Lowest level of a quantum-well structure with 150 meV barriers

In this cross-section the outer rectangles reach to infinity. The inner columns are 4 and 5 nm wide, and the inner row is 6 nm high.

  1   [2]   3    4
 [5]  [6]  [7]  [8]
  9   10  [11]  12

Brackets mark the well material, with V = 0 and effective mass m = 0.067. Elsewhere V = 150 meV and m = 0.084. Bound the lowest level E of −∇·c∇ + V in the plane, where c = (38.1/m) meV·nm², and its binding energy below the continuum of the quantum wells. Then bound the probabilities of some well-occupied rectangles.

Bounds, including those on the binding energy and probabilities, are rounded outwards (lower ones down, upper ones up). Gaps, binding energies and the probabilities' ranges come from the printed bounds.

In meV and nm, c = 568.7 in the well and 453.6 outside. Motion along any one column or row costs at least that line's one-dimensional lowest level ε.

line | well widths | ε ≥
column 1, 5, 9 | 6 nm | 50.7
column 2, 6, 10 | unbounded | 0
column 3, 7, 11 | unbounded | 0
column 4, 8, 12 | 6 nm | 50.7
row 1, 2, 3, 4 | 4 nm | 75.2
row 5, 6, 7, 8 | unbounded | 0
row 9, 10, 11, 12 | 5 nm | 61.3

The outermost lines put the continuum's edge between 50.7143 and 50.7144. With ε as the potential along the other axis, and the smaller c throughout, the adiabatic bound is E ≥ 18.7 by columns and 32.5 by rows. Hard walls around a 6 nm strip give E ≤ 568.7×π²/36 ≤ 156.0, too high to show binding.

Hersch's method gives each shared border its own number p, and adds p∫ψ² over that border to the energy on one side and −p∫ψ² on the other, which changes nothing in total. Each rectangle then separates into intervals with these Robin coefficients at their ends (c∂ψ/∂n + pψ = 0), and E is at least the lowest rectangle's level. The table gives each interval's two coefficients and its ground state, with rounded constants and coordinates measured within the rectangle, and adds up the exact levels, each rounded down.

rectangle | x ends: ground state | y ends: ground state | level ≥
1 | (open, −130): exp(0.287x) | (−180, open): exp(−0.397y) | 150 − 37.3 − 71.5 = 41.2
2 | (130, 130): cos(0.314x − 0.63) | (−90, open): exp(−0.158y) | 56.2 − 14.3 = 41.9
3 | (−130, 20): cosh(0.307(5−x) + 0.14) | (−170, open): exp(−0.375y) | 150 − 42.9 − 63.8 = 43.3
4 | (−20, open): exp(−0.0441x) | (−220, open): exp(−0.485y) | 150 − 0.9 − 106.8 = 42.3
5 | (open, −60): exp(0.106x) | (220, 180): cos(0.292y − 0.92) | −6.4 + 48.4 = 42.0
6 | (60, −10): cos(0.134x − 0.67) | (140, 90): cos(0.234y − 0.81) | 10.2 + 31.1 = 41.3
7 | (10, 50): cos(0.138x − 0.13) | (70, 170): cos(0.233y − 0.49) | 10.8 + 30.7 = 41.5
8 | (−50, open): exp(−0.0879x) | (160, 220): cos(0.286y − 0.78) | −4.4 + 46.3 = 41.9
9 | (open, −30): exp(0.0661x) | (open, −220): exp(0.485y) | 150 − 2.0 − 106.8 = 41.2
10 | (30, −160): cosh(0.378x + 0.18) | (open, −140): exp(0.309y) | 150 − 64.8 − 43.3 = 41.9
11 | (160, 150): cos(0.297x − 0.76) | (open, −70): exp(0.123y) | 50.1 − 8.7 = 41.4
12 | (−150, open): exp(−0.331x) | (open, −160): exp(0.353y) | 150 − 49.7 − 56.5 = 43.8

Hence E ≥ 41.2, set by rectangles 1 and 9. Subdividing tightens this. Each row below uses the optimal p on its grid for the lower bound, and Rayleigh–Ritz with piecewise biquadratic functions for the upper one. Those end in exponential tails.

parts per inner side | per open side | numbers p | lower | upper | gap/binding | time
1 | 1 | 17 | 41.86 | 47.93 | 85% | 5 ms
2 | 2 | 82 | 43.23 | 44.23 | 14% | 10 ms
4 | 4 | 356 | 43.49 | 43.62 | 1.8% | 30 ms
8 | 8 | 1480 | 43.566 | 43.595 | 0.41% | 0.1 s
16 | 17 | 6484 | 43.5865 | 43.5936 | 0.10% | 0.7 s

It binds by 7.1207 to 7.1279 meV (the table divides by the first), where the adiabatic bound allows 18.3 and the certificate 9.6.

Add a potential ±v where the ground state has probability P. As a trial state it gives E(±v) ≤ E ± vP, so with E ≤ 43.5936, Hersch's lower bounds on E(+v) and E(−v) confine P.

place | v | E(+v) ≥ | E(−v) ≥ | proved range of P | best trial state
7 | 2 | 44.0196 | 43.0973 | 21.3% to 24.9% | 23.1%
6 | 2 | 43.8975 | 43.2235 | 15.1% to 18.6% | 16.9%
8 | 1 | 43.7259 | 43.3956 | 13.2% to 19.8% | 16.5%
5 | 2 | 43.8427 | 43.2473 | 12.4% to 17.4% | 14.8%
the barrier | 5 | 44.1862 | 42.9277 | 11.8% to 13.4% | 12.6%